The ground-state spin of Mn₈ as a cubane with a dangling site on each vertex

All 8 sites are Mn³⁺ (s = 2). H = Σ J Sᵢ·Sⱼ over 10 bonds (model values, cm⁻¹):
J = 20 on 1–5, 2–6, 3–7, 4–8
J = 12 on 1–2, 1–3, 1–4, 2–3, 2–4, 3–4
Without diagonalizing, which total spin from 0 to 16 has the least energy E(S)? M is the total Sᶻ.

Bounds are rounded outwards (lower ones down, upper ones up). Differences and the percentage come from the printed bounds.

Lieb–Mattis fails on the loop 1–2–3–1, with its 3 antiferromagnetic bonds. A best collinear state turns 3, 4, 5, 6 down and frustrates 1–2, 3–4, for an energy −608 + 2×96 = −416 and |M| = 0.

S(A) sums the spins on the sites A, and a ⊗ b → c gives the sizes of two spins and of their sum. In a coupled state Sᵢ acts as gᵢS(A) (projection theorem), with g = 1 at first. Joining A to B adds the energy K times the product S(A)·S(B), where K = Σ J gᵢgⱼ over the bonds between them:
  Align S(1,7) to 4: g = 1/2.
  Align S(2,8) to 4: g = 1/2.
  Align S(3,5) to 4: g = 1/2.
  Align S(4,6) to 4: g = 1/2.
  S(2,8) with S(4,6), 4 ⊗ 4 → 0: product (0 − 20 − 20)/2 = −20, K = 12×(1/2)×(1/2) + 2×20×(1/2)×(1/2) = 13, energy −260.
  S(1,7) with S(3,5), 4 ⊗ 4 → 0: product (0 − 20 − 20)/2 = −20, K = 12×(1/2)×(1/2) + 2×20×(1/2)×(1/2) = 13, energy −260.
So min E ≤ −2×260 = −520, with S = 0. A matrix-product state certifies E(0) ≤ −556.58. Any sector with a lower bound above that is out.

Split H − 20M into solvable pieces, whose minima add up to a lower bound. M′ is a piece's own M:
  20 S₁·S₅ − 20M′ is least at 2 ⊗ 2 → 0: 20×(−6) − 20×0 = −120; likewise S₂·S₆, S₃·S₇ and S₄·S₈
  6 S(1,2,3,4)² is least at spin 0: 6×0 = 0
The pieces' fields total 20 on every site. Subtract the squares' s(s+1) terms, 144. The sum is −4×120 − 144 = −624, so at M = S, E(S) ≥ −624 + 20S. That reaches −556.58 at S ≈ 3.37, and excludes S ≥ 4.

A moment bound minimizes ⟨H⟩ requiring only ⟨O†O⟩ ≥ 0 for spin polynomials O of a given degree (at degree 3, scalars and vectors on connected sites), and that S² acts as S(S+1) in the moments used. Optimality adds two facts about a sector's lowest state: ⟨[H, Sᵢ·Sⱼ×Sₖ]⟩ = 0, and ⟨[O, [H, O]]⟩ ≥ 0 for O = Σ c Sᵢ·Sⱼ. Certified bounds on E(S) (costs are for S = 0), with a dash where one wasn't run:
S | multiplets | degree 1 (4 moments, <0.1 s) ≥ | degree 2 (36, <0.1 s) ≥ | + optimality (36, 0.1 s) ≥ | + degree 3 (94, 0.2 s) ≥ | trial ≤
0 | 1085 | −624.01 | −561.96 | −561.57 | −557.23 | −556.58
1 | 3080 | −618.98 | −555.82 | −555.18 | −551.20 | −542.23
2 | 4600 | −608.77 | −543.28 | – | – | –
3 | 5460 | −593.06 | −523.86 | – | – | –
The spins not listed are already excluded.

Degree 1 removes none; degree 2 removes S = 1, 2 and 3. E(0) is enclosed to 0.65 cm⁻¹ (0.12% of 556.58). So the ground state has S = 0, as the collinear state suggests. The lowest level of another spin lies between −551.2 + 556.58 = 5.38 and −542.23 + 557.23 = 15 cm⁻¹ higher.

Uncertified, symmetrized ⟨Sᵢ·Sⱼ⟩ at S = 0 in the last relaxation (trial state in brackets), for one bond of each symmetry class: −1.43 (−1.42) on 1–2, −5.67 (−5.68) on 1–5.